Rydberg blockade on a 15-site patch of the honeycomb lattice, at detuning Δ = 2

15 atoms sit on a triangular grid of spacing 1 (dots are empty):
   1   2   .   3
 4   .   5   6
   7   8   .   9
10   .  11  12
  13  14   .  15
A radius of 1.3 blockades 17 pairs: 1–2, 1–4, 2–5, 3–6, 4–7, 5–6, 5–8, 6–9, 7–8, 7–10, 8–11, 9–12, 10–13, 11–12, 11–14, 12–15, 13–14. No such pair may be doubly excited. In units of half the Rabi frequency, H = −Σ σˣᵢ − Δk on the allowed configurations, where k counts excited atoms and Δ = 2. Bound the lowest energy E₀.

Bounds, including those on Hψ/ψ, ⟨k⟩ and the cliques' levels, are rounded outwards (lower ones down, upper ones up). Widths come from the printed bounds.

Keeping the blockade only inside the cliques {1,4}, {2,5}, {3,6}, {7,8}, {9}, {10,13}, {11,14}, {12,15} enlarges the space, which can only lower the energy. Each clique is then a superatom whose drive grows as √size, with lowest level −(2 + √(4 + 4×2))/2 > −2.733 and −(2 + √(4 + 4×1))/2 > −2.415, so E₀ ≥ −7×2.733 − 2.415 = −21.546.

Off-diagonal elements are ≤ 0, so E₀ ≥ min Hψ/ψ for any ψ > 0 (Barta). The N(k) configurations with k excitations leave at most F(k) atoms free to be excited. Take ψ = 1.36ᵏ. Then Hψ/ψ (last column) is lowest for an excited set that leaves the most free:
k | N | such a set | its free atoms | F | −k/1.36 − 2k − 1.36F ≥
0 | 1 | {} | {1…15} | 15 | −20.4
1 | 15 | {3} | {1,2,4,5,7…15} | 13 | −20.42
2 | 88 | {3,9} | {1,2,4,5,7,8,10,11,13,14,15} | 11 | −20.44
3 | 259 | {3,9,15} | {1,2,4,5,7,8,10,11,13,14} | 10 | −21.81
4 | 408 | {1,3,9,15} | {5,7,8,10,11,13,14} | 7 | −20.47
5 | 342 | {1,3,5,9,15} | {7,10,11,13,14} | 5 | −20.48
6 | 146 | {1,3,5,7,9,15} | {11,13,14} | 3 | −20.5
7 | 30 | {1,3,5,7,9,11,13} | {15} | 1 | −20.51
8 | 2 | {1,3,5,7,9,11,13,15} | {} | 0 | −21.89
So this ψ gives E₀ ≥ −21.89. From above, ψ = 2.7ᵏ weights the rows by N×7.29ᵏ, mostly k = 4 (1.5%), k = 5 (8.9%), k = 6 (27.7%), k = 7 (41.6%) and k = 8 (20.2%). The unrounded weights give ⟨k⟩ ≥ 6.697, so E₀ ≤ −(2 + 2/2.7)⟨k⟩ ≤ −18.35.

Now let ψ be any function of k. Barta gives E₀ ≥ −20.63 if every ratio r(k) = ψ(k+1)/ψ(k) has F(k)r(k) ≤ 20.63 − 2k − k/r(k−1). Rounding each down:
  r(0) = 20.63/15 → 1.375
  r(1) = (20.63 − 2 − 1/1.375)/13 → 1.377
  r(2) = (20.63 − 4 − 2/1.377)/11 → 1.379
  r(3) = (20.63 − 6 − 3/1.379)/10 → 1.245
  r(4) = (20.63 − 8 − 4/1.245)/7 → 1.345
  r(5) = (20.63 − 10 − 5/1.345)/5 → 1.382
  r(6) = (20.63 − 12 − 6/1.382)/3 → 1.429
  r(7) = (20.63 − 14 − 7/1.429)/1 → 1.731
and finally 20.63 − 16 − 8/1.731 ≈ 0.0084 ≥ 0. This is a tridiagonal eigenproblem with squared off-diagonals (k+1)F(k) = 15, 26, 33, 40, 35, 30, 21, 8. Rayleigh's upper bound replaces F(k) by its mean (k+1)N(k+1)/N(k), giving 15, 2²×88/15 ≈ 23.5, 3²×259/88 ≈ 26.5, 4²×408/259 ≈ 25.2, 5²×342/408 ≈ 21.0, 6²×146/342 ≈ 15.4, 7²×30/146 ≈ 10.1, 8²×2/30 ≈ 4.27.

Or each excited atom brings its own factor:
atoms | neighbours | factor | true occupation ≈
3, 15 | 3: {6} | 2.09 | 0.85
1, 13 | 1: {2,4} | 1.37 | 0.14
2, 14 | 2: {1,5} | 1.37 | 0.69
4, 10 | 4: {1,7} | 1.37 | 0.70
9 | 9: {6,12} | 2.09 | 0.84
5, 11 | 5: {2,6,8} | 1.37 | 0.15
6, 12 | 6: {3,5,9} | 0.58 | 0.003
7 | 7: {4,8,10} | 1.37 | 0.14
8 | 8: {5,7,11} | 1.37 | 0.69
Of the 1291 configurations, none is worse than the first of these three:
  {3,9,15} excited, {1,2,4,5,7,8,10,11,13,14} free: −6 − 3/2.09 − 10×1.37 ≥ −21.136
  none excited, all free: −10×1.37 − 3×2.09 − 2×0.58 ≥ −21.130
  {2,4,6,8,10,12,14} excited, none free: −14 − 5/1.37 − 2/0.58 ≥ −21.098
So E₀ ≥ −21.136, against −21.89 with one factor.

Barta's and Rayleigh's bounds, each optimized separately, with parameters counted after symmetry and widths relative to the 3.3717 that driving provably gains below −16:
  ψ(k), from the two tridiagonal eigenvalues (8 parameters): [−20.6278, −18.4250], 65%
  a factor per excited atom (9 parameters): [−21.0955, −19.3641], 51%
  × a function of k (16 parameters): [−20.4078, −19.3647], 31%
  × a factor per free atom (24 parameters, 0.2 s): [−19.5758, −19.3676], 6.2%
  × pair factors at distance 2 in the blockade graph (34 parameters, 0.3 s): [−19.5315, −19.3676], 4.9%
  eigenvector (all 1291 configurations): [−19.3718, −19.3717]

Elsewhere ψ(k) gives [−3.38, −3.20] at Δ = −4, [−10.79, −8.92] at Δ = 0 and [−160.41, −160.21] at Δ = 20. For large Δ the ends approach −8Δ − 8/Δ and −8Δ − 4.27/Δ.